Temple and Schur bounds for Cu₄ as a cubane

All 4 sites are Cu²⁺ (s = 1/2). H = Σ J Sᵢ·Sⱼ over 6 bonds (model values, cm⁻¹):
J = 100 on 2–4, 3–4
J = 80 on 1–4
J = 12 on 2–3
J = 10 on 1–2, 1–3
Bound E(S), the lowest energy of total spin S, and find the ground state's spin.

Bounds are rounded outwards (lower ones down, upper ones up), and the squared elements w and the terms of Schur's sum are rounded up. Errors and differences come from the printed numbers.

With S(…) summing spins, H is H₀ = 12 S₂·S₃ + 10 S₁·S(2,3) + 100 S(1,2,3)·S₄ plus V = −20 S₁·S₄. If S(2,3) and S(1,2,3) have spins a and b, H₀ has Kambe's levels ε = a(a+1) − 45 b(b+1) + 50 S(S+1) − 50.25. Also −20 S₁·S₄ ≥ −20×(1/2)×(1/2) = −5.

By Weyl, a sector's nth level is at least its nth ε − 5; ρ is this bound for n = 2. Its first Kambe state has ⟨H⟩ = η ≥ E, where each bond of V adds J × projection factors × the dot product of the groups it joins. V's squared elements w to other states follow from 6j symbols, and only nonzero ones are listed. Temple gives E ≥ η − Σw/(ρ − η) if η < ρ. The Schur complement gives E ≥ L if L < ρ and Σ w/(ε − 5 − L) ≤ η − L.

S = 1, 3 multiplets: (a, b) = (1, 3/2) at ε = −117, (0, 1/2) at 16, (1, 1/2) at 18.
  η = −117 − 20×(1/3)×(−5/4) = −326/3, between −108.6667 and −108.6666, and ρ = 11.
  To (1, 1/2) at 18: w = 20²×2/9 < 88.89
  Temple: E ≥ −108.6667 − 88.89/119.6666 ≥ −109.410.
  Schur: L = −109.393 works, as 88.89/122.393 ≤ 0.7263 ≤ 0.7263.

S = 0, 2 multiplets: (a, b) = (0, 1/2) at ε = −84, (1, 1/2) at −82.
  η = −84 − 20×(−3/4) = −69, and ρ = −87.
  Every w vanishes, so η is a level, but only E ≥ ρ follows.

Diagonalization certifies −109.3557 ≤ E(1) ≤ −109.3556. Errors from that upper end, relative to η − E ≈ −108.6666 + 109.3556 = 0.689, with Schur and Ritz keeping the lowest Kambe states exactly:
  Weyl: ≥ −122 (1835%)
  Temple: ≥ −109.410 (7.9%)
  1 to 2 states: ≥ −109.393 (5.4%), ≤ −108.6666 (100%)
With the true second level, about 11.0, in place of ρ, Temple's formula would give −108.6666 − 88.89/119.6666 ≈ −109.409, an error of 7.8%.

For other spins Weyl gives E(2) ≥ 78 from (1, 3/2). So S = 1 is lowest, by between −87 + 109.3556 = 22.3556 and −69 + 109.3557 = 40.3557 cm⁻¹.